Orientation of ClCdBr in 50 kV/cm and 6 GW/cm²

Treat ClCdBr as a rigid linear rotor with B = 0.856 GHz. A static field of 50 kV/cm acts on its dipole of 0.37 D, and a nonresonant laser of 6 GW/cm², polarized along that field, acts on its polarizability anisotropy of 7.8 Å³ (B3LYP/def2-TZVPPD). The coupling is 0.5034 GHz per D·kV/cm and 0.3163 GHz per Å³·GW/cm². In units of B, rounded, with constants dropped and nuclear spin ignored,

H = J² − 10.9 cos θ − 17.3 cos²θ,

where θ is the angle between axis and field. The angular momentum J has projection M = 1 on the field. Bound the lowest energy E in this sector, and its ⟨cos θ⟩. All claims are about this model, not about experiment.

Bounds, including derived ones and the tabulated min U and max U, are rounded outwards (lower ones down, upper ones up). Slacks come from the printed numbers.

Put c = cos θ and write the state's θ dependence as (1 − c²)^(1/2)f(c). Then H takes f to −(1 − c²)f″ + 4cf′ + (2 − 10.9c − 17.3c²)f. Dropping the derivatives gives E ≥ −26.20, from c = 1. The field-free state f = 1 has ⟨c⟩ = 0 and ⟨c²⟩ = 0.2, so E ≤ −1.460.

For f = exp(∫W dc) the local energy is

U = 2 − 10.9c − 17.3c² + 4cW − (1 − c²)(W′ + W²),

and Barta's inequalities put E between its least and greatest values on [−1, 1]. The least is concave in W, so finding a good polynomial W is a convex problem.

W = 2.7 gives U = −5.29 − 0.1c − 10.01c², with minima −15.20 at c = −1 and −15.40 at c = 1.

W = 2.82 + 1.1c gives U = −7.0524 − 5.824c − 5.0576c² + 6.204c³ + 1.21c⁴, with minima −11.280 at c = −1 and −11.280 at c = 0.78.

W = 3.2276 + 1.084c − 0.5026c² gives U ≈ −9.5014 − 3.98184c + 0.60673c² + 5.07147c³ − 2.32193c⁴ − 1.08964c⁵ + 0.25261c⁶, with minima −10.9640 at c = −1, −10.9638 at c = 0.68 and −10.9640 at c = 1.

In the table, Ritz's upper bound uses a polynomial f of one degree more than W. Degree 25 gives E ≤ −10.90881517, which is 9.45 below the field-free state's energy. Slack is the distance from min U up to that bound, relative to 9.45. The moments are those of the dual optimum, an uncertified distribution on the lowest points of U.

degree of W | min U | slack | max U | Ritz | ⟨c⟩ | ⟨c²⟩ | time
0 | −15.4 | 48% | −5.2 | −6.3 | 0.000 | 1.000 | 30 ms
1 | −11.29 | 4.0% | −5.8 | −9.3 | 0.686 | 0.628 | 40 ms
2 | −10.964 | 0.58% | −8.0 | −10.50 | 0.743 | 0.602 | 80 ms
3 | −10.9148 | 0.063% | −9.6 | −10.837 | 0.752 | 0.598 | 100 ms
5 | −10.90895 | 0.0014% | −10.77 | −10.90799 | 0.753 | 0.598 | 200 ms
7 | −10.9088169 | 1.8×10⁻⁵% | −10.46 | −10.9088120 | 0.753 | 0.598 | 400 ms

The state of degree 25 has ⟨c⟩ = 0.753 and ⟨c²⟩ = 0.598. Altogether −10.9088169 ≤ E ≤ −10.90881517, or about −9.338 GHz for ClCdBr. Barta's lower bound is closer than Ritz's upper one in every row. The constant W = 10.9/4 would make U flat, and the bound exact, if the cos²θ coupling were W² ≈ 7.43 in place of 17.3.

E is concave in the coupling x = 10.9 of cos θ, with slope −⟨cos θ⟩. Lower bounds on either side (each from its own W), with the Ritz bound at x (rounded up), therefore enclose the slope. W of degree 0 gives E ≥ −19 at x = −19.1 and E ≥ −36 at 40.9, so (−19 + 10)/30 ≤ ⟨cos θ⟩ ≤ (−10 + 36)/30, or −0.3 ≤ ⟨cos θ⟩ ≤ 0.9. W of degree 1 gives E ≥ −4.9 at x = 0.9 and E ≥ −18.7 at 20.9, so (−4.9 + 10.9)/10 ≤ ⟨cos θ⟩ ≤ (−10.9 + 18.7)/10, or 0.60 ≤ ⟨cos θ⟩ ≤ 0.78. W of degree 7 gives E ≥ −10.8862177 at x = 10.87 and E ≥ −10.9314203 at 10.93, so (−10.8862177 + 10.9088151)/0.03 ≤ ⟨cos θ⟩ ≤ (−10.9088151 + 10.9314203)/0.03, or 0.75324 ≤ ⟨cos θ⟩ ≤ 0.75351. The mean dipole of ClCdBr along the field is between 0.278698 and 0.278799 D.

Gaps and ratios use the printed bounds unless stated. Intermediate decimals and uncertified values are each rounded from full precision. The final lower bound is the table's at degree 7.